Raising a lower bound for paired electrons, a few operators at a time: 8 electrons in 8 orbitals of the molecule C=[SiH][SiH3] with the three bonds at C each 32° out of plane

The molecule CH₆Si₂ (SMILES C=[SiH][SiH3], with its heavy atoms numbered from the left), with the three bonds at C each 32° out of plane. Bond lengths in Å: C–Si2 1.76; Si2–Si3 2.29; Si2–H6 1.47. We keep 8 electrons in 8 localized RHF/def2-SVP orbitals, and freeze the other 32. Filled in the mean field: 1 = σ(C–Si2), 2 = σ(Si2–Si3), 3 = σ(Si2–H6), 4 = sp(C) − sp(Si2). Empty: 5 = π*(C–Si2), 6 = σ*(Si2–Si3), 7 = σ*(C–Si2), 8 = σ*(Si2–H6).

We keep only the states in which every orbital is empty or holds a pair (seniority zero), so that each orbital is a pseudospin. Let b_p remove the pair from orbital p, and n_p = b_p†b_p. Operators on different orbitals commute, b_p b_p = 0 and b_p b_p† = 1 − n_p. Then H = Σ ε_p n_p + Σ_(p<q) [V_pq n_p n_q + K_pq (b_p†b_q + b_q†b_p)], where ε is the energy of a pair, V the repulsion of two pairs and K the exchange integral. It is defined by these rounded values, in millihartree, and any others are zero.
ε1 = −5592, ε2 = −4634, ε3 = −4741, ε4 = −4419, ε5 = −4252, ε6 = −3406, ε7 = −4118, ε8 = −3722
V12 = 1025, V13 = 1052, V14 = 1562, V15 = 1447, V16 = 1005, V17 = 1778, V18 = 1186, V23 = 1065, V24 = 867, V25 = 1094, V26 = 1424, V27 = 1098, V28 = 1142, V34 = 884, V35 = 1119, V36 = 1022, V37 = 1131, V38 = 1757, V45 = 1206, V46 = 848, V47 = 1449, V48 = 980, V56 = 1021, V57 = 1377, V58 = 1172, V67 = 1043, V68 = 1071, V78 = 1212
K12 = 5, K13 = 4, K14 = 47, K15 = 18, K16 = 10, K17 = 106, K18 = 13, K23 = 7, K24 = 7, K25 = 21, K26 = 73, K27 = 17, K28 = 18, K34 = 5, K35 = 17, K36 = 15, K37 = 16, K38 = 112, K45 = 103, K46 = 8, K47 = 21, K48 = 9, K56 = 15, K57 = 29, K58 = 18, K67 = 16, K68 = 18, K78 = 23

E₀ is the lowest energy of this H for 4 pairs. Leaving out states can only raise the energy, so a lower bound for this H is not one for the whole active space. ⟨H⟩ is linear in the moments, the expectation values of normal-ordered products. As H is real, we can take the state to be real, so that a product and its adjoint have the same moment. Minimizing ⟨H⟩ over all values of the moments that meet a chosen set of necessary conditions is a semidefinite program, and gives a lower bound (the moment or sum-of-squares hierarchy, or bootstrap).

The conditions that we impose are:
- Products of occupations have the moments of some probability distribution over determinants with 4 pairs. Any other moment has the box bounds ±0.5.
- The square O†O has ⟨O†O⟩ ≥ 0 for every real combination O of the operators in a chosen basis, so that their moment matrix ⟨A†B⟩ is positive semidefinite. The basis can hold products of b, b† and n on up to two orbitals. The matrix has a block for each change in the number of pairs: b (with nb), b† (with nb†), b†b (with 1, n and nn), bb and b†b†. A moment enters the program when it first appears in H or in a condition, so a larger basis can bring new unknowns. So we test a candidate on the known part of its matrix, leaving out the operators whose products with it are new moments.

This H is small enough to diagonalize, so we do that first. To make a trial state, we take the main kets of the exact lowest state, and optimize and round their amplitudes. This trial state, which we don't normalize, gives an upper bound. Its kets list the orbitals that hold a pair.
ψ = 200|1 2 3 4⟩ − 38|1 2 3 5⟩ − 17|1 2 4 8⟩ − 14|2 3 4 7⟩ − 12|1 3 4 6⟩ − 3|1 3 4 5⟩ + 3|2 3 5 7⟩ + 3|1 2 5 8⟩ − 2|1 2 4 5⟩ − 2|1 2 4 6⟩ + 2|1 3 5 6⟩ − 2|1 2 3 7⟩ − 2|1 3 4 7⟩ − 2|1 3 4 8⟩ − |1 2 4 7⟩ + |2 4 7 8⟩
Its energy is U ≈ −12973.094, and its correlation energy, counted from its first ket, is 42. The orbitals hold 1.99, 1.99, 1.99, 1.93, 0.07, 0.01, 0.01 and 0.01 electrons. By the gap we mean U minus the lower bound, and by a gain or loss a rise or fall of the lower bound. We also use E₀ to judge our progress and decide when to stop.

We start with these operators in the basis:
Block b†: b1†, b2†, b3†, b4†, b5†, b6†, b7†, b8†
The bound is then −13048.7.

At each step we look for single operators or small groups that would rule out the current minimizer, and shortlist them, mainly by cheap estimates that use ψ. We try each candidate by solving again, and keep the one that raises the bound most per operator. Those that we show or work through are picked afterwards: the winner, and a sample that favours large gains and violations. Choices are made before rounding, and ties or very near ties are broken arbitrarily. Gains, losses and computed bounds follow from the rounded gaps, so a very small gain or loss shows as zero. Moments, matrix entries, weights and other diagnostics are each rounded from unrounded values, so they can disagree in the last digits, or show as zero when small. Numbers are computed in floating point unless they are called proved. Proved bounds are rounded outwards, and the windows between them come from the printed numbers, as do percentages. By the minimizer we mean the optimal moments, taken near their analytic centre if they aren't unique.

The dual solution is a certificate: it writes ⟨H⟩ as the bound plus nonnegative terms, such as weighted squares. A term's slack is its value in ψ, so the slacks add up to the gap and show where the bound, or ψ, falls short. In a tight certificate, an operator's square can therefore have a large weight only if the operator nearly annihilates ψ. A certificate's split into squares isn't unique, so squares that we quote in different places can come from different splits. If a square averages to −v at the minimizer, forcing it up to zero should raise the bound by about kv²/2, where k is its stiffness. A new operator often gains more than that, since it allows other squares too. One extra solve gives the stiffness of every square: 1/k = gᵀ(∇²Φ)⁻¹g, where g is the gradient of that average with respect to the independent moments, and Φ = −μ Σ log det is the interior-point solver's barrier, summed over the blocks and scalar inequalities, at the central path's point with μ = gap/200. These estimates can be a poor guide, so we leave them out at steps where box bounds account for much of the gap, and out of a step's table, or its set of worked examples, if that has an estimate far above the gap.

Step 1. The gap is 75.6. We try 29 candidates, and show 8.
Terms with most slack, taking at most one from each block: the square of b7† + 0.96 b8† + 0.89 b5† + 0.85 b1† + … with weight 20 has 58.
(a) The minimizer has ⟨b5†b7⟩ = −0.5 (0.00 in ψ; coefficient 58 in ⟨H⟩, counting every term with this moment), ⟨n5⟩ = 0.04, ⟨n7⟩ = 0 and ⟨n5n7⟩ = 0. For O = n5 + b5†b7,
⟨O†O⟩ = ⟨n5⟩ + [⟨n7⟩ − ⟨n5n7⟩] + 2⟨b5†b7⟩ = 0.04 + 0.00 − 1.00 = −0.96, against 0.04 in ψ.
Adding n5 and b5†b7 would give the enlarged matrix the lowest eigenvalue −0.48, whose eigenvector's square has stiffness 960, which suggests a gain of 111, except that a gain can't exceed the gap. They gain 10.7.
(b) For O = n7b5† + 0.4 b7†,
⟨O†O⟩ = [⟨n7⟩ − ⟨n5n7⟩] + 0.16[1 − ⟨n7⟩] + 0.8⟨b5†b7⟩ = 0.00 + 0.16 − 0.40 = −0.24, against 0.17 in ψ.
Adding n7b5† would bring in 6 new moments, and give eigenvalue −0.24 and stiffness 1200, so we expect 35. It gains 10.4.
(c) The minimizer has ⟨b7†b8⟩ = −0.5 (0.00 in ψ; coefficient 46 in ⟨H⟩), ⟨n8⟩ = 0.00 and ⟨b5†b8⟩ = −0.10. For O = b7 + 0.8 b8 + 0.7 b5,
⟨O†O⟩ = ⟨n7⟩ + 0.64⟨n8⟩ + 0.49⟨n5⟩ + 1.6⟨b7†b8⟩ + 1.4⟨b5†b7⟩ + 1.12⟨b5†b8⟩ = 0.00 + 0.00 + 0.02 − 0.80 − 0.70 − 0.11 = −1.59, against 0.03 in ψ.
Adding b5, b7 and b8 would give eigenvalue −0.75 and stiffness 180, so we expect 51. They gain 29.3.
Gains from other candidates: b5 and b7 → 10.7; n5b7† and n7b5† → 10.7; n6b8† → 3.4; n6b8† and n8b6† → 3.9; n8b7† → 3.1.
We keep n7b5†.

Step 2. The gap is 65.2. We try 30 candidates, and show 12.
(a) The minimizer has ⟨b7†b8⟩ = −0.5 (0.00 in ψ; coefficient 46 in ⟨H⟩), ⟨n7⟩ = 0.00, ⟨n8⟩ = 0.00 and ⟨n7n8⟩ = 0. For O = b8†b7 + n8,
⟨O†O⟩ = [⟨n7⟩ − ⟨n7n8⟩] + ⟨n8⟩ + 2⟨b7†b8⟩ = 0.00 + 0.00 − 1.00 = −1.00, against 0.01 in ψ.
Adding b8†b7 and n8 would give eigenvalue −0.50 and stiffness 450, so we expect 56. They gain 7.9.
(b) For O = n7b8† + n8b7†,
⟨O†O⟩ = [⟨n7⟩ − ⟨n7n8⟩] + [⟨n8⟩ − ⟨n7n8⟩] + 2⟨b7†b8⟩ = 0.00 + 0.00 − 1.00 = −1.00, against 0.01 in ψ.
Adding n7b8† and n8b7† would bring in 11 new moments, and give eigenvalue −0.70 and stiffness 160, so we expect 39. They gain 7.9, and separately they gain 6.5 and 6.4.
(c) For O = n7b8† + 0.4 b7†,
⟨O†O⟩ = [⟨n7⟩ − ⟨n7n8⟩] + 0.16[1 − ⟨n7⟩] + 0.8⟨b7†b8⟩ = 0.00 + 0.16 − 0.40 = −0.24, against 0.16 in ψ.
Adding n7b8† would bring in 5 new moments, and give eigenvalue −0.25 and stiffness 520, so we expect 16. It gains 6.5.
Gains from other candidates: b7 and b8 → 7.9; n5b6† → 0.2; n6b5† → 0.9; n5b7† → 0.3; n5b8† → 1.2; n5b8† and n8b5† → 3.0; n6b7† → 1.9; n6b8† → 0.4; n8b7† → 6.4.
We keep n7b8†. The new certificate has n7b8† in the square of n7b8† + 0.07 b7†, with weight 155, and its cross terms with n7b8† supply 22 of the coefficient 46 of ⟨b7†b8⟩ in ⟨H⟩.

In tables, O combines the new operators, and perhaps some already in the basis, so that its square has a negative average at the minimizer.

Step 3. The gap is 58.7. We try 31 candidates, and show 10.
The off-diagonal moments that lower the minimizer's energy most, relative to ψ, are ⟨b6†b8⟩ = −0.5 (0.00 in ψ; coefficient 36 in ⟨H⟩), ⟨b5†b8⟩ = −0.5 (0.00 in ψ; coefficient 36 in ⟨H⟩) and ⟨b6†b7⟩ = −0.5 (0.00 in ψ; coefficient 32 in ⟨H⟩).
The minimizer has ⟨b6†b8⟩ = −0.5 (0.00 in ψ; coefficient 36 in ⟨H⟩), ⟨n6⟩ = 0.00, ⟨n8⟩ = 0.00 and ⟨n6n8⟩ = 0.00. For O = n6b8† + n8b6†,
⟨O†O⟩ = [⟨n6⟩ − ⟨n6n8⟩] + [⟨n8⟩ − ⟨n6n8⟩] + 2⟨b6†b8⟩ = 0.00 + 0.00 − 1.00 = −1.00, against 0.01 in ψ.
Adding n6b8† and n8b6† would bring in 14 new moments, and give eigenvalue −0.71 and stiffness 60, so we expect 15. They gain 10.0, and separately they gain 7.7 and 7.9.
Other candidates:
add | O | ⟨O†O⟩ | in ψ | gain
n6, b6†b7 | n6 + b6†b7 | −1.0 | 0.01 | 8.2
b7†b5, b7†b6, b7†b8 | b7†b8 + 0.9 b7†b6 + 0.8 b7†b5 | −2.2 | 0.04 | 36.1
b7†b6, n7 | b7†b6 + n7 | −1.0 | 0.01 | 8.2
b5, b6, b8 | b8 + 0.9 b6 + 0.8 b5 | −2.0 | 0.04 | 35.0
b6, b7 | b6 + b7 | −1.0 | 0.01 | 8.2
n5b8† | n5b8† + 0.4 b5† | −0.21 | 0.19 | 3.7
n6b7† | n6b7† + 0.4 b6† | −0.24 | 0.16 | 8.3
n7b6† | n7b6† + 0.4 b7† | −0.24 | 0.16 | 6.3
n8b6† | n8b6† + 0.4 b8† | −0.24 | 0.17 | 7.9
We keep b7†b5, b7†b6 and b7†b8. The new certificate has b7†b5 in the square of b7†b8 + 0.82 b7†b6 + 0.58 b7†b5, with weight 25, and its cross terms with b7†b5 supply 29 of the coefficient 36 of ⟨b5†b8⟩ in ⟨H⟩.

Step 4. The gap is 22.56. We try 29 candidates, and show 8.
Terms with most slack: 22(0.5 + ⟨b6†b7⟩) has 11; the square of b1† + 0.98 n7b5† + 0.91 n7b8† + 0.5 b4† + … with weight 108 has 8.
Off the diagonal, the energy is lowered most by ⟨b6†b7⟩ = −0.5 (0.00 in ψ; coefficient 32 in ⟨H⟩), ⟨b5†b7⟩ = −0.07 (0.00 in ψ; coefficient 58 in ⟨H⟩) and ⟨b1†b7⟩ = −0.089 (−0.070 in ψ; coefficient 212 in ⟨H⟩).
The minimizer has ⟨b6†b7⟩ = −0.5 (0.00 in ψ; coefficient 32 in ⟨H⟩), ⟨n6⟩ = 0.00, ⟨n7⟩ = 0.01 and ⟨n6n7⟩ = 0. For O = n6 + b6†b7,
⟨O†O⟩ = ⟨n6⟩ + [⟨n7⟩ − ⟨n6n7⟩] + 2⟨b6†b7⟩ = 0.00 + 0.01 − 1.00 = −0.99, against 0.01 in ψ.
Adding n6 and b6†b7 would bring in the new moments ⟨n6b5†b7⟩ and ⟨n6b7†b8⟩, and constrain ⟨b6†b7⟩, whose box-bound term has slack 11.0. They gain 10.91, though neither helps alone.
Other candidates:
add | O | ⟨O†O⟩ | in ψ | gain
1, b6†b7 | b6†b7 + b7†b6 + 0.7 | −0.90 | 0.50 | 10.85
n7 | b7†b6 + n7 | −1.0 | 0.01 | 14.79
b6, b7 | b6 + b7 | −1.0 | 0.01 | 10.91
n6b7† | n6b7† + 0.4 b6† | −0.24 | 0.16 | 9.41
n6b7†, n7b6† | n6b7† + n7b6† | −1.0 | 0.01 | 12.46
n7b6† | n7b6† + 0.4 b7† | −0.23 | 0.16 | 10.54
n8b7† | n7b8† + n8b7† | −0.10 | 0.013 | 0.56
We keep n7. The new certificate has n7 in the square of n7 + 0.51 b7†b5 + 0.48 b7†b8 + 0.32 b7†b6, with weight 42, and its cross terms with n7 supply 27 of the coefficient 32 of ⟨b6†b7⟩ in ⟨H⟩.

Step 5. The gap is 7.77. We try 30 candidates, and show 7.
Terms with most slack: the square of b1† + 0.89 n7b8† + 0.68 n7b5† + 0.59 b4† + … with weight 127 has 3.3; the square of n7 + 0.67 b7†b8 + 0.61 b7†b5 + 0.54 b7†b6 with weight 35 has 1.0.
Off the diagonal, the energy is lowered most by ⟨b1†b7⟩ = −0.095 (−0.070 in ψ; coefficient 212 in ⟨H⟩), ⟨b6†b8⟩ = −0.06 (0.00 in ψ; coefficient 36 in ⟨H⟩) and ⟨b5†b6⟩ = −0.08 (0.00 in ψ; coefficient 30 in ⟨H⟩).
The minimizer has ⟨n7b6†b8⟩ = −0.066 (0.00 in ψ; coefficient 0 in ⟨H⟩), ⟨n7⟩ = 0.004, ⟨n6n7⟩ = 0 and ⟨n7n8⟩ = 0. For O = b6†b7 + b8†b7,
⟨O†O⟩ = [⟨n7⟩ − ⟨n6n7⟩] + [⟨n7⟩ − ⟨n7n8⟩] + 2⟨n7b6†b8⟩ = 0.004 + 0.004 − 0.132 = −0.124, against 0.010 in ψ.
Adding b6†b7 and b8†b7 would give eigenvalue −0.061 and stiffness 1400, so we expect 2.6. They gain 1.47, though neither helps alone.
Other candidates:
add | lowest eigenvector of the enlarged matrix | eigenvalue −v | eigenvector's square in ψ | k | kv²/2 | gain
b5†b6 | 0.7 b5†b6 + 0.7 n7 + 0.09 b7†b5 | −0.063 | 0.0048 | 890 | 1.8 | 0.84
b7†b3 | 0.9 b7†b8 + 0.3 b7†b5 + 0.2 n7 + 0.09 b7†b3 | −0.0062 | 0.0033 | 13000 | 0.25 | 0.20
b8†b6 | 0.7 b8†b6 + 0.7 n7 − 0.03 b7†b8 | −0.064 | 0.0043 | 1200 | 2.5 | 1.51
n7b6, n7b8 | 0.7 n7b6 + 0.7 n7b8 | −0.066 | <0.0001 | 1000 | 2.2 | 1.51
n7b6† | 0.7 n7b6† + 0.5 n7b8† + 0.5 n7b5† + 0.06 b6† + … | −0.093 | 0.013 | 540 | 2.3 | 1.97
n8b6† | 0.7 n8b6† + 0.7 n7b8† + 0.05 b6† + 0.04 b8† | −0.068 | 0.011 | 880 | 2.0 | 1.46
We keep n7b6†.

Step 6. The gap is 5.80. We try 30 candidates, and show 9.
Slack in each block or other part of the certificate, leaving out any that rounds to zero: determinants 1.1, b†b 2.0, b† 2.7.
Off the diagonal, the energy is lowered most by ⟨b1†b7⟩ = −0.092 (−0.070 in ψ; coefficient 212 in ⟨H⟩), ⟨b2†b6⟩ = −0.068 (−0.059 in ψ; coefficient 146 in ⟨H⟩) and ⟨b3†b8⟩ = −0.089 (−0.084 in ψ; coefficient 224 in ⟨H⟩).
The minimizer has ⟨n7⟩ = 0.000 (0.005 in ψ), ⟨b1†b7⟩ = −0.092 (−0.070 in ψ; coefficient 212 in ⟨H⟩), ⟨n1⟩ = 0.99 and ⟨n1n7⟩ = 0. For O = b1†b7 + 0.1 n1,
⟨O†O⟩ = [⟨n7⟩ − ⟨n1n7⟩] + 0.01⟨n1⟩ + 0.2⟨b1†b7⟩ = 0.0000 + 0.0099 − 0.0184 = −0.0085, against 0.00093 in ψ.
Adding n1 and b1†b7 would bring in the new moments ⟨n1b5†b7⟩, ⟨n1b6†b7⟩ and ⟨n1b7†b8⟩, and give eigenvalue −0.0085 and stiffness 53000, so we expect 1.9. They gain 1.43, though neither helps alone.
Other candidates:
add | eigenvector | −v | in ψ | k | kv²/2 | gain
1, b1†b7 | b1†b7 + 0.09 + … | −0.0084 | 0.00053 | 55000 | 1.9 | 1.43
b7†b1 | n7 + 0.1 b7†b5 + 0.1 b7†b8 + 0.09 b7†b1 + … | −0.0087 | 0.0019 | 54000 | 2.0 | 1.91
b7†b3 | 0.9 b7†b8 + 0.4 b7†b5 + 0.1 n7 + 0.09 b7†b3 + … | −0.0077 | 0.0054 | 9200 | 0.27 | 0.41
b7†b4 | 0.7 b7†b5 + 0.5 b7†b8 + 0.4 b7†b6 + 0.2 b7†b4 + … | −0.018 | 0.0052 | 6400 | 1.0 | 0.88
b1, b7 | b7 + 0.09 b1 | −0.0085 | 0.00074 | 50000 | 1.8 | 1.43
n7b1† | 0.8 n7b1† + 0.5 b1† + 0.1 b7† + … | −0.013 | 0.0009 | 22000 | 1.9 | 1.43
n7b4† | 0.9 n7b4† + 0.5 b4† + 0.1 b5† + 0.04 b7† + … | −0.0015 | 0.0012 | 64000 | 0.07 | 0.15
n5b8†, n8b5† | 0.9 n8b5† + 0.4 n5b8† + … | −0.0085 | 0.012 | 4200 | 0.15 | 0.21
We keep b7†b1. To see why n7 and b7†b1 go together, note that n7|2 3 4 7⟩ = b7†b1|1 2 3 4⟩. These kets have amplitudes −14 and 200 in ψ, so they cancel in n7 + 0.07 b7†b1. Its square averages to 0.00024 in ψ, against 0.0051 for n7 alone. The new certificate has b7†b1 in the square of n7 + 0.1 b7†b5 + 0.1 b7†b8 + 0.08 b7†b1 + …, with weight 265, and its cross terms with b7†b1 supply 41 of the coefficient 212 of ⟨b1†b7⟩ in ⟨H⟩.

Step 7. The gap is 3.89. We try 29 candidates, and show 8.
Terms with most slack: the square of b4† + 0.98 b1† + 0.87 b2† + 0.82 b3† + … with weight 255 has 1.1; the square of n7 + 0.5 b7†b8 + 0.37 b7†b6 + 0.32 b7†b5 + … with weight 90 has 0.9; 71⟨n1n2n4n8⟩ has 0.5.
Off the diagonal, the energy is lowered most by ⟨b3†b8⟩ = −0.090 (−0.084 in ψ; coefficient 224 in ⟨H⟩), ⟨b1†b7⟩ = −0.076 (−0.070 in ψ; coefficient 212 in ⟨H⟩) and ⟨b2†b6⟩ = −0.067 (−0.059 in ψ; coefficient 146 in ⟨H⟩).
The minimizer has ⟨b4†b7⟩ = −0.032 (−0.009 in ψ; coefficient 42 in ⟨H⟩), ⟨n4n7⟩ = 0.0059 (0.0048 in ψ) and ⟨n7⟩ = 0.0059. For O = n7b4† + 0.03 b7†,
⟨O†O⟩ = [⟨n7⟩ − ⟨n4n7⟩] + 0.0009[1 − ⟨n7⟩] + 0.06⟨b4†b7⟩ = 0.00000 + 0.00089 − 0.00192 = −0.00103, against 0.00063 in ψ.
Adding n7b4† would bring in the new moments ⟨n7b1†b4⟩, ⟨n7b2†b4⟩ and ⟨n7b3†b4⟩, and give eigenvalue −0.0017 and stiffness 36000, so we expect 0.05. It gains 0.10.
Other candidates:
add | eigenvector | −v | in ψ | k | kv²/2 | gain
b7†b3 | b7†b8 + 0.3 b7†b5 + 0.09 b7†b3 + 0.07 b7†b6 + … | −0.0080 | 0.0026 | 41000 | 1.3 | 0.99
b7†b4 | 0.7 b7†b5 + 0.5 b7†b6 + 0.4 b7†b8 + 0.2 b7†b4 + … | −0.017 | 0.0045 | 8600 | 1.2 | 0.58
b3, b8, n7b6 | 0.8 b8 + 0.5 n7b6 + 0.08 b3 | −0.0091 | 0.00011 | 14000 | 0.58 | 0.70
n7b3† | 0.8 b3† − 0.5 n7b3† + 0.08 b8† + … | −0.0035 | 0.00008 | 200000 | 1.2 | 0.64
n8b3† | 0.9 n8b3† + 0.5 b3† + 0.1 b8† + … | −0.0085 | 0.00016 | 13000 | 0.47 | 0.67
n6b8† | 0.7 n7b6† + 0.6 n6b8† + 0.4 n7b8† | −0.0035 | 0.0045 | 10000 | 0.06 | 0.07
b3†b7†, b7†b8† | b3†b7† + 0.09 b7†b8† | −0.0054 | 0.00025 | 74000 | 1.1 | 0.60
We keep b7†b3. Note that b7†b8|1 2 4 8⟩ = b7†b3|1 2 3 4⟩. These kets have amplitudes −17 and 200 in ψ, so they cancel in b7†b8 + 0.085 b7†b3. Its square averages to 0.00012 in ψ, against 0.0072 for b7†b8 alone. The new certificate has b7†b3 in the square of b7†b8 + 0.11 b7†b6 + 0.09 n7 + 0.09 b7†b3 + …, with weight 175.

Step 8. The gap is 2.899. We try 26 candidates, and show 10.
Slack by part: determinants 0.81, b†b 0.60, b† 1.49.
Off the diagonal, the energy is lowered most by ⟨b2†b6⟩ = −0.069 (−0.059 in ψ; coefficient 146 in ⟨H⟩), ⟨b4†b7⟩ = −0.033 (−0.009 in ψ; coefficient 42 in ⟨H⟩) and ⟨b4†b5⟩ = −0.1863 (−0.1832 in ψ; coefficient 206 in ⟨H⟩).
The minimizer has ⟨n5n8⟩ = 0.007 (0.000 in ψ) and ⟨n7b5†b8⟩ = −0.0028 (0.0000 in ψ; coefficient 0 in ⟨H⟩). For A = n8b5† and B = n7b8†,
⟨A†A⟩ = ⟨n8⟩ − ⟨n5n8⟩ = 0
⟨A†B⟩ = ⟨n7b5†b8⟩ = −0.0028, ⟨B†B⟩ = ⟨n7⟩ − ⟨n7n8⟩ = 0.005
So O = A + 0.4B has ⟨O†O⟩ = −0.0014, against 0.0078 in ψ.
Adding n8b5† would bring in 7 new moments, and give eigenvalue −0.0015 and stiffness 7700, so we expect 0.009. It gains 0.014.
Other candidates:
add | eigenvector | −v | in ψ | k | kv²/2 | gain
b1†b3 | 0.7 n7 + 0.7 b1†b3 + 0.04 b7†b1 | −0.20 | 0.003 | 7.6 | 0.15 | 0.109
b7†b2 | 0.9 b7†b6 + 0.3 b7†b5 + 0.07 b7†b2 + 0.05 n7 + … | −0.0048 | 0.0044 | 44000 | 0.51 | 0.198
b7†b4 | 0.7 b7†b5 + 0.6 b7†b6 + 0.3 n7 + 0.2 b7†b4 + … | −0.014 | 0.0034 | 12000 | 1.2 | 0.576
b8†b6 | 0.9 b8†b6 + 0.5 n7 − 0.03 b7†b8 | −0.0017 | 0.0039 | 12000 | 0.017 | 0.021
n7b1, n7b3 | 0.7 n7b1 + 0.7 n7b3 | −0.20 | 0.003 | 7.6 | 0.15 | 0.110
n7b5, n7b6, n7b8 | 0.7 n7b8 + 0.6 n7b6 + 0.5 n7b5 | −0.0049 | 0.00006 | 49000 | 0.59 | 0.199
n7b1† | 0.7 n7b1† + 0.7 b3† + 0.05 b8† + 0.05 b7† + … | −0.20 | <0.001 | 7.6 | 0.15 | 0.118
n7b3† | 0.7 n7b3† + 0.7 b1† + 0.05 b7† + … | −0.20 | <0.001 | 7.6 | 0.15 | 0.116
b5b7, b6b7, b7b8 | 0.7 b7b8 + 0.6 b6b7 + 0.5 b5b7 | −0.0049 | 0.00006 | 49000 | 0.59 | 0.199
We keep b7†b4. Note that b7†b5|1 2 3 5⟩ = b7†b4|1 2 3 4⟩. These kets have amplitudes −38 and 200 in ψ, so they cancel in b7†b5 + 0.19 b7†b4. Its square averages to 0.00033 in ψ, against 0.035 for b7†b5 alone. The new certificate has b7†b4 in the square of b7†b5 + 0.42 n7 + 0.2 b7†b4 + 0.15 b7†b8 + …, with weight 98, and its cross terms with b7†b4 supply 40 of the coefficient 206 of ⟨b4†b5⟩ in ⟨H⟩.

Step 9. The gap is 2.323. We try 29 candidates, and show 8.
The minimizer has ⟨n7b1†b4⟩ = −0.21 (0.00 in ψ; coefficient 0 in ⟨H⟩), ⟨n7b1†b3⟩ = −0.19 (0.00 in ψ; coefficient 0 in ⟨H⟩), ⟨n7b3†b4⟩ = −0.16 (0.00 in ψ; coefficient 0 in ⟨H⟩), ⟨n3⟩ = 0.99, ⟨n7⟩ = 0.01, ⟨n1n7⟩ = 0 and ⟨n4n7⟩ = 0.01. For O = n7b1† + n7b4† + 0.9 b3†,
⟨O†O⟩ = [⟨n7⟩ − ⟨n1n7⟩] + [⟨n7⟩ − ⟨n4n7⟩] + 0.81[1 − ⟨n3⟩] + 2⟨n7b1†b4⟩ + 1.8⟨n7b1†b3⟩ + 1.8⟨n7b3†b4⟩ = 0.01 + 0.00 + 0.01 − 0.42 − 0.34 − 0.29 = −1.03, against 0.01 in ψ.
Adding n7b1† and n7b4† would bring in the new moments ⟨n7b1†b2⟩ and ⟨n7b2†b4⟩, and give eigenvalue −0.44 and stiffness 5.7, so we expect 0.55. They gain 0.455, and separately they gain 0.314 and 0.330.
Other candidates:
add | eigenvector | −v | in ψ | k | kv²/2 | gain
b1†b3 | 0.7 n7 + 0.7 b1†b3 + 0.04 b7†b1 | −0.18 | 0.003 | 7.4 | 0.12 | 0.099
b1†b4 | 0.7 n7 + 0.7 b1†b4 + 0.04 b7†b1 | −0.20 | 0.003 | 15 | 0.30 | 0.219
b4†b1 | 0.7 n7 + 0.7 b4†b1 + … | −0.19 | 0.019 | 15 | 0.27 | 0.197
n7b1† | 0.7 n7b1† + 0.5 b4† + 0.5 b3† + 0.08 b5† + … | −0.28 | 0.001 | 10 | 0.39 | 0.314
n7b1†, n7b3† | 0.6 n7b1† + 0.5 n7b3† + 0.5 b4† + 0.3 b3† + … | −0.42 | 0.001 | 3.9 | 0.34 | 0.452
n7b3†, n7b4† | 0.6 n7b4† + 0.5 n7b3† + 0.5 b1† + 0.2 b3† + … | −0.41 | <0.001 | 5.4 | 0.45 | 0.457
n7b4† | 0.7 n7b4† + 0.6 b1† + 0.4 b3† + 0.05 b7† + … | −0.26 | <0.001 | 14 | 0.47 | 0.330
We keep n7b4†.

Step 10. The gap is 1.993. We try 26 candidates, and show 6.
Off the diagonal, the energy is lowered most by ⟨b2†b6⟩ = −0.068 (−0.059 in ψ; coefficient 146 in ⟨H⟩), ⟨b3†b8⟩ = −0.0854 (−0.0837 in ψ; coefficient 224 in ⟨H⟩) and ⟨b1†b8⟩ = −0.011 (0.000 in ψ; coefficient 26 in ⟨H⟩).
add | eigenvector | −v | in ψ | k | kv²/2 | gain
b1†b3 | 0.7 n7 + 0.7 b1†b3 + 0.04 b7†b1 | −0.20 | 0.003 | 7.5 | 0.15 | 0.119
n3b1†, n7b1†, n7b3† | 0.7 n7b3† + 0.5 n7b1† + 0.4 n3b1† + 0.3 b1† + … | −0.37 | 0.008 | 2.2 | 0.15 | 0.132
n7b1† | 0.7 n7b1† + 0.7 b3† + 0.05 b8† + 0.05 b7† + … | −0.20 | <0.001 | 7.6 | 0.15 | 0.125
n7b1†, n7b3† | 0.6 n7b3† + 0.6 n7b1† + 0.4 b1† + 0.4 b3† + … | −0.33 | <0.001 | 2.9 | 0.16 | 0.130
n7b3† | 0.7 n7b3† + 0.7 b1† + 0.05 b7† + … | −0.21 | <0.001 | 7.5 | 0.17 | 0.127
b1†b7†, b3†b7† | 0.7 b1†b7† − 0.7 b3†b7† | −0.20 | 0.004 | 7.5 | 0.15 | 0.120
We keep n7b3†.

Step 11. The gap is 1.866. We try 26 candidates, and show 8.
add | eigenvector | −v | in ψ | k | kv²/2 | gain
b7†b2 | 0.7 b7†b6 + 0.6 b7†b5 + 0.5 b7†b8 + 0.06 b7†b2 + … | −0.0025 | 0.00030 | 65000 | 0.20 | 0.104
b8†b6 | 0.9 b8†b6 + 0.5 n7 − 0.07 b7†b8 | −0.0018 | 0.0039 | 11000 | 0.018 | 0.020
n7b1† | 0.8 n7b1† + 0.5 b1† + 0.1 b7† + … | −0.00013 | 0.00010 | 380000 | 0.003 | 0.003
n4b2† | n4b2† − 0.2 n7b4† − 0.1 b4† + 0.1 b2† | −0.00060 | 0.0041 | 50000 | 0.009 | 0.007
n6b5† | n6b5† + 0.2 n7b6† + 0.05 n7b5† | −0.00026 | 0.0036 | 16000 | 0.001 | 0.001
n6b8† | 0.8 n6b8† + 0.5 n7b6† + 0.2 n7b8† | −0.0021 | 0.0041 | 6700 | 0.015 | 0.020
n8b6† | 0.7 n8b6† + 0.6 n7b8† + 0.3 n7b6† + … | −0.00081 | 0.0062 | 4900 | 0.002 | 0.001
b5b7, b6b7, b7b8 | 0.7 b7b8 + 0.6 b6b7 + 0.5 b5b7 | −0.0052 | 0.00006 | 60000 | 0.81 | 0.212
We keep b7†b2. The new certificate has b7†b2 in the square of b7†b8 + 0.54 b7†b5 + 0.2 b7†b6 + 0.03 b7†b2 + …, with weight 90, and its cross terms with b7†b2 supply 6.2 of the coefficient 36 of ⟨b2†b8⟩ in ⟨H⟩.

Step 12. The gap is 1.762. We try 26 candidates, and show 6.
Terms with most slack: the square of b1† + 0.95 b2† + 0.38 b4† + 0.31 b3† + … with weight 446 has 0.46; 43⟨n1n2n4n8⟩ has 0.29.
add | eigenvector | −v | in ψ | k | kv²/2 | gain
b1†b2 | 0.7 n7 + 0.7 b1†b2 + 0.04 b7†b1 | −0.27 | 0.003 | 5.1 | 0.19 | 0.131
b2†b1 | 0.7 b2†b1 + 0.7 n7 + … | −0.27 | 0.005 | 5.1 | 0.19 | 0.128
n1b2†, n7b1†, n7b2† | 0.7 n7b1† + 0.5 n7b2† + 0.4 b2† + 0.4 n1b2† + … | −0.50 | 0.008 | 1.5 | 0.19 | 0.140
n7b1† | 0.7 b2† + 0.7 n7b1† + 0.05 b7† + 0.04 b6† + … | −0.27 | <0.001 | 5.1 | 0.19 | 0.135
n7b2† | 0.7 n7b2† + 0.7 b1† + 0.05 b7† + … | −0.28 | <0.001 | 5.1 | 0.20 | 0.136
b1†b7†, b2†b7† | 0.7 b1†b7† − 0.7 b2†b7† | −0.27 | 0.002 | 5.1 | 0.19 | 0.133
We keep n7b2†. The new certificate has n7b2† in the square of n7b2† − 0.5 b2† + 0.07 n7b6† − 0.03 b6† + …, with weight 2154.

Step 13. The gap is 1.626. We try 24 candidates, and show 10.
add | eigenvector | −v | in ψ | k | kv²/2 | gain
b5†b6 | b5†b6 + 0.2 n7 + … | −0.00023 | 0.0036 | 18000 | <0.001 | 0.001
b5†b8 | 0.9 b5†b8 + 0.4 n7 − 0.04 b7†b5 | −0.0014 | 0.0066 | 9200 | 0.009 | 0.015
b8†b6 | 0.9 b8†b6 + 0.5 n7 − 0.08 b7†b8 | −0.0019 | 0.0039 | 11000 | 0.020 | 0.019
b6, n7b5, n7b8 | 0.7 n7b8 + 0.6 n7b5 + 0.4 b6 | −0.0042 | 0.00054 | 29000 | 0.26 | 0.185
n7b5, n7b6, n7b8 | 0.7 n7b8 + 0.6 n7b6 + 0.5 n7b5 | −0.0052 | 0.00006 | 77000 | 1.0 | 0.212
n3b2† | 0.9 n3b2† − 0.3 b3† − 0.2 n7b2† + 0.09 b2† + … | −0.00049 | 0.0038 | 64000 | 0.008 | 0.014
n6b5† | n6b5† + 0.2 n7b6† + 0.04 n7b5† + … | −0.00024 | 0.0036 | 17000 | <0.001 | 0.001
n6b8† | 0.8 n6b8† + 0.5 n7b6† + 0.2 n7b8† | −0.0022 | 0.0041 | 6300 | 0.015 | 0.019
n8b6† | 0.7 n8b6† + 0.6 n7b8† + 0.4 n7b6† + … | −0.00066 | 0.0060 | 4200 | 0.001 | 0.001
b5b7, b6b7, b7b8 | 0.7 b7b8 + 0.6 b6b7 + 0.5 b5b7 | −0.0052 | 0.00006 | 77000 | 1.0 | 0.212
We keep n7b5, n7b6 and n7b8.

Step 14. The gap is 1.414. We try 39 candidates, and show 7.
Off the diagonal, the energy is lowered most by ⟨b2†b6⟩ = −0.067 (−0.059 in ψ; coefficient 146 in ⟨H⟩), ⟨b3†b8⟩ = −0.0856 (−0.0837 in ψ; coefficient 224 in ⟨H⟩), ⟨b1†b8⟩ = −0.009 (0.000 in ψ; coefficient 26 in ⟨H⟩) and ⟨b1†b5⟩ = −0.006 (0.000 in ψ; coefficient 36 in ⟨H⟩).
Gains from some candidates: n5, b5†b6 and n5n6 → 0.015; b8†b6, n8 and n6n8 → 0.026; n2b3† and n3b2† → 0.030; n3b2† → 0.015; n8b3† → 0.006; n5b4† → 0.016; b3b7 and b7b8 → 0.007.
A larger group can help where its members can't. So when progress is slow, we may also add many of a block's operators at once, and repeatedly drop those that the certificate needs least. Of the groups along the way that are small enough for one step (never over 14) and keep over 15% of the gain that the pruning starts with, we take the one that gains most per operator. Blocks that lack fewer than four operators are left out. A dash means that the operators added gain too little to be worth pruning, or that pruning left no such group. In blocks b†b, b and b† the pruning starts from only 40 of the missing operators.
block | missing operators | gain from all | group left by pruning | its gain | per operator
b†b | 85 | 1.002 | b6†b7, n1n7, n2n6, n2n7 | 0.042 | 0.011
b | 61 | 0.998 | – | – | –
b† | 50 | 0.995 | n2b3†, n3b2†, n8b2†, n8b3†, n5b4† | 0.186 | 0.037
bb | 28 | 0.020 | – | – | –
b†b† | 28 | 0.000 | – | – | –
We keep n2b3†, n3b2†, n8b2†, n8b3† and n5b4†.

Step 15. The gap is 1.228. We try 48 candidates, and show 5.
Slack by part: determinants 0.59, b†b 0.12, b† 0.52.
Terms with most slack: 43⟨n1n2n4n8⟩ has 0.29; the square of b1† + 0.45 b2† − 0.41 n7b2† + 0.37 b4† + … with weight 658 has 0.27; 54⟨n1n3n4n6⟩ has 0.18.
Gains from some candidates: n8b2 and n8b6 → 0.023; n2b8† → 0.032; n3b6† → 0.030; n8b6† → 0.024; b3b8 and b4b8 → 0.021.
We again add many operators at once and prune them. In blocks b†b, b and b† the pruning starts from only 40 of the missing operators.
block | missing operators | gain from all | group left by pruning | its gain | per operator
b†b | 85 | 0.816 | 1, b1†b7, b4†b7, n5, b5†b7, b6†b7, b8†b7, n1n4, n4n5, n5n7 | 0.056 | 0.0056
b | 61 | 0.814 | b1, b2, b3, b4, b5, b6, b7, b8, n2b6, n5b4, n5b6, n8b2, n8b4 | 0.290 | 0.022
b† | 45 | 0.809 | n5b1†, n7b1†, n5b2†, n5b3†, n5b6†, n5b8† | 0.666 | 0.111
bb | 28 | 0.172 | b2b8, b3b8, b4b8, b6b8 | 0.113 | 0.028
b†b† | 28 | 0.053 | – | – | –
We keep n5b1†, n7b1†, n5b2†, n5b3†, n5b6† and n5b8†.

With 28 operators added, the bound is −12973.656 and the gap is 0.562. We stop here, because little is left to gain in this way.

Gains from completing one block: b†b → 0.150; b → 0.149; b† → 0.143; bb → 0.100; b†b† → 0.035.
Putting every allowed operator into the basis would leave a gap of 0.412.

The sum-of-squares certificate for the conditions that we chose, rounded to rational numbers and verified in exact arithmetic, proves E₀ ≥ −12973.656. These are some of its main squares:
weight | operator | slack
2248 | n7b1† − 0.68 b1† − 0.15 n7b3† + 0.13 n5b1† + … | 0.13
2174 | n7b3† − 0.62 b3† + 0.22 n7b2† − 0.15 b2† + … | 0.05
1505 | n7b4† − 0.75 b4† + 0.28 n5b4† + 0.19 n7b5† + … | 0.06
1414 | b2† − 0.51 n5b2† − 0.26 n3b2† − 0.24 n8b2† + … | 0.08
1003 | n5b3† − 0.76 b3† + 0.24 n8b3† − 0.21 n5b4† + … | 0.02
816 | n7 + 0.07 b7†b1 + 0.03 b7†b5 + 0.03 b7†b8 + … | 0.04

With the trial state, we have proved −12973.656 ≤ E₀ ≤ −12973.093, a window of 0.563, or 1.3% of ψ's correlation energy. Our earlier diagonalization gave E₀ ≈ −12973.506, so the lower bound is off by 0.150 and the upper by 0.413.